The Neumann gap of a polyomino of 22 squares

· · · · · A · ·
· · · · · B · ·
· C · D E F · G
· H · I J K L M
· N O P · Q · ·
R S · T · U · ·
· V · · · · · ·

With ∂ψ/∂n = 0 on the boundary of these 22 unit squares, the continuum −∇² has λ₁ = 0. Bound λ₂. Where does the comparison with a graph lose?

Bounds are rounded outwards (lower ones down, upper ones up). Widths come from the printed bounds.

Let m be the mean of ψ on a square. Over adjacent pairs, Σ(m − m′)² ≤ ∫|∇ψ|², and the variance within the squares is at most ∫|∇ψ|²/π². Adding the variances between and within them gives 1/λ₂ ≤ 1/a + 1/π², where a is the gap of the squares' graph Laplacian.

Dropping EJ and FK leaves a tree. Join every pair of squares by its path. By Cauchy–Schwarz, 22/a is at most the largest total length of the paths through one link.

link | smaller side | sizes | each side's summed distances to it | total length
IP | CHNOPRSTV | 9, 13 | 22, 37 | 9×13 + 13×22 + 9×37 = 736
OP | CHNORSV | 7, 15 | 14, 51 | 7×15 + 15×14 + 7×51 = 672
IJ | GJKLMQU | 7, 15 | 15, 46 | 7×15 + 15×15 + 7×46 = 652
NO | CHNRSV | 6, 16 | 8, 66 | 6×16 + 16×8 + 6×66 = 620
JK | GKLMQU | 6, 16 | 9, 61 | 6×16 + 16×9 + 6×61 = 606
DI | ABDEF | 5, 17 | 10, 53 | 5×17 + 17×10 + 5×53 = 520
DE | ABEF | 4, 18 | 6, 70 | 4×18 + 18×6 + 4×70 = 460
EF | ABF | 3, 19 | 3, 88 | 3×19 + 19×3 + 3×88 = 378
KL | GLM | 3, 19 | 3, 80 | 3×19 + 19×3 + 3×80 = 354
NS | RSV | 3, 19 | 2, 85 | 3×19 + 19×2 + 3×85 = 350
BF | AB | 2, 20 | 1, 107 | 2×20 + 20×1 + 2×107 = 274
LM | GM | 2, 20 | 1, 99 | 2×20 + 20×1 + 2×99 = 258
HN | CH | 2, 20 | 1, 87 | 2×20 + 20×1 + 2×87 = 234
KQ | QU | 2, 20 | 1, 83 | 2×20 + 20×1 + 2×83 = 226
AB | A | 1, 21 | 0, 127 | 21 + 127 = 148
GM | G | 1, 21 | 0, 119 | 21 + 119 = 140
CH | C | 1, 21 | 0, 107 | 21 + 107 = 128
RS | R | 1, 21 | 0, 105 | 21 + 105 = 126
SV | V | 1, 21 | 0, 105 | 21 + 105 = 126
QU | U | 1, 21 | 0, 103 | 21 + 103 = 124
PT | T | 1, 21 | 0, 71 | 21 + 71 = 92

So a ≥ 11/368 and λ₂ ≥ 0.0298. The full Laplacian has the diagonal (1, 2, 1, 2, 3, 3, 1, 2, 3, 3, 4, 2, 2, 3, 2, 3, 2, 1, 3, 1, 1, 1). With 0.0517 taken off it, the pivots are 0.948, 0.894, 0.948, 1.95, 2.44, 1.42, 0.948, 0.894, 2.30, 1.71, 2.14, 1.48, 0.218, 1.83, 1.40, 1.34, 0.652, 0.948, 0.982, −0.205, 1.89, 0.00085. Only T's is negative, so a > 0.0517 and λ₂ ≥ 0.0514. From above, try a bilinear ψ with these corner values:

  ·   ·   ·   ·   · −13 −13   ·   ·
  ·   ·   ·   ·   · −13 −13   ·   ·
  ·  22  22  −6  −7 −11 −12 −18 −18
  ·  21  21  −4  −6 −10 −13 −17 −18
  ·  20  17   5  −1 −11 −14 −16 −18
 22  21  17   8   6 −14 −14   ·   ·
 22  22  22   7   8 −15 −15   ·   ·
  ·  23  23   ·   ·   ·   ·   ·   ·

Summed from A to V, ∫|∇ψ|² = (0 + 16 + 6 + 28 + 102 + 28 + 4 + 60 + 406 + 354 + 60 + 58 + 16 + 76 + 684 + 262 + 36 + 4 + 94 + 12 + 6 + 6)/6 = 1159/3, ∫ψ² = (6084 + 5410 + 16644 + 1204 + 2652 + 4774 + 11344 + 14070 + 280 + 1932 + 5214 + 8128 + 10720 + 12694 + 5310 + 856 + 6336 + 17032 + 15172 + 1896 + 7572 + 18228)/36 = 43388/9 and ∫ψ = −1. Without its mean, ψ gives λ₂ ≤ 0.0802. On triangles of diameter h, Crouzeix–Raviart elements with Liu's correction, and conforming linear ones, give these lower and upper bounds:

h | edges | lower | upper | width/upper | time
1 | 153 | 0.0599 | 0.0814 | 26% | 10 ms
1/2 | 570 | 0.0651 | 0.0739 | 12% | 30 ms
1/4 | 2196 | 0.0674 | 0.0710 | 5.1% | 60 ms
1/8 | 8616 | 0.0684 | 0.0699 | 2.1% | 0.5 s (also bounding λ₃ to λ₆)

Test each step on an accurate normalized trial state, of energy 0.06914 (uncertified). Its Σ(m − m′)² is 0.0531, which is 77% of that energy. Its means carry 99.5% of the norm, and their Rayleigh quotient on the graph is 0.0534, against a ≈ 0.0518. The largest jumps in m are 0.11 at OP, 0.098 at NO, 0.095 at IP and 0.075 at IJ.